Spectral gap of a quantum graph with 14 vertices and 16 wires

The wires are AB, AG, CE, DG, EH, EM, GJ, HI, HK, IK, JN of length 1; AC, CD, CF, DL, IJ of length 3. The Hamiltonian is −d²/dx², with ψ continuous and outgoing slopes that add up to zero at each vertex, so λ₁ = 0. Bound the gap λ₂. Then enclose the next levels.

Bounds are rounded outwards (lower ones down, upper ones up). Percentages and ratios come from the printed bounds.

Cutting AB, CF, DL, EM or JN disconnects the graph, so rearrangement compares it only with an interval of the same length 26 (Nicaise): λ₂ ≥ π²/676 ≥ 0.0146.

From above, take ψ linear on each wire, with A = 2, B = 2, C = −2, D = 5, E = −4, F = −3, G = 3, H = −5, I = −5, J = 1, K = −5, L = 10, M = −4, N = 1.

wire | ℓ | ∫ψ′² | ∫ψ | ∫ψ²
AB | 1 | 0 | 2 | 4
AC | 3 | 16/3 | 0 | 4
AG | 1 | 1 | 5/2 | 19/3
CD | 3 | 49/3 | 9/2 | 19
CE | 1 | 4 | −3 | 28/3
CF | 3 | 1/3 | −15/2 | 19
DG | 1 | 4 | 4 | 49/3
DL | 3 | 25/3 | 45/2 | 175
EH | 1 | 1 | −9/2 | 61/3
EM | 1 | 0 | −4 | 16
GJ | 1 | 4 | 2 | 13/3
HI | 1 | 0 | −5 | 25
HK | 1 | 0 | −5 | 25
IJ | 3 | 12 | −6 | 21
IK | 1 | 0 | −5 | 25
JN | 1 | 0 | 1 | 1
all | 26 | 169/3 | −3/2 | 1172/3

With its mean removed, λ₂ ≤ (169/3)/(1172/3 − (−3/2)²/26) = 17576/121861 ≤ 0.1443.

On all such functions, ∫ψ′² − 0.141∫ψ² has the diagonal (2.098, 0.953, 1.53, 1.338, 2.859, 0.1923, 2.859, 2.859, 2.098, 2.098, 1.906, 0.1923, 0.953, 0.953) and the off-diagonals −1.0235 for ℓ = 1 and −0.4038 for ℓ = 3. Of its pivots 2.10, 0.454, 1.37, 1.22, 2.02, 0.0067, −16.1, 2.77, 1.72, 2.03, 0.386, 0.10, 0.045, 0.147, one is negative, so these functions' gap exceeds 0.141. The rest of a general ψ vanishes at the vertices, adds its energy without a cross term, and costs at least π²/9. By Cauchy–Schwarz, 1/λ₂ ≤ 1/0.141 + 9/π², so λ₂ ≥ 0.1249. Dividing the wires into equal elements, the same two arguments give:

length | nodes | lower | upper | width/upper | time
1 | 24 | 0.1325 | 0.1345 | 1.5% | 3 ms
1/2 | 50 | 0.13284 | 0.13330 | 0.35% | 3 ms
1/4 | 102 | 0.13290 | 0.13302 | 0.090% | 6 ms
1/8 | 206 | 0.132917 | 0.132946 | 0.022% | 30 ms

On a wire of length ℓ, a solution of energy k² is fixed by its end values, which allows an exact count. The number of levels below k² is Σ⌊kℓ/π⌋ plus the number of negative Gaussian pivots of the vertex matrix with diagonal Σ cot kℓ and off-diagonals −1/sin kℓ.

Here every kℓ is below π, so only the pivots count.

k | pivots, A to N | count
0.36458 | 5.76, 1.25, 3.71, 3.31, 5.52, −0.019, 48.8, 7.53, 4.71, 5.28, 1.05, 0.252, 0.054, 0.0049 | 1
0.36459 | 5.76, 1.25, 3.71, 3.31, 5.52, −0.019, 48.6, 7.53, 4.71, 5.28, 1.05, 0.252, 0.054, −0.0049 | 2

The count alone gives 0.1329185 ≤ λ₂ ≤ 0.1329259, and its lower bound is 9.1 times the first one.

The same count encloses the next levels, here beside Friedlander's lower bound (nπ/52)² and the levels ((n − 1)π/26)² of an interval, which are no bound in general.

n | Friedlander | interval | lower | upper
3 | 0.0328 | 0.0584 | 0.1707 | 0.1708
4 | 0.0584 | 0.131 | 0.2646 | 0.2647
5 | 0.0912 | 0.234 | 0.3937 | 0.3939
6 | 0.131 | 0.365 | 0.5986 | 0.5987
7 | 0.178 | 0.526 | 0.8274 | 0.8275
8 | 0.233 | 0.715 | 1.001 | 1.002
9 | 0.295 | 0.934 | 1.429 | 1.430
10 | 0.365 | 1.18 | 1.608 | 1.610
11 | 0.441 | 1.46 | 1.983 | 1.984
12 | 0.525 | 1.77 | 2.467 | 2.468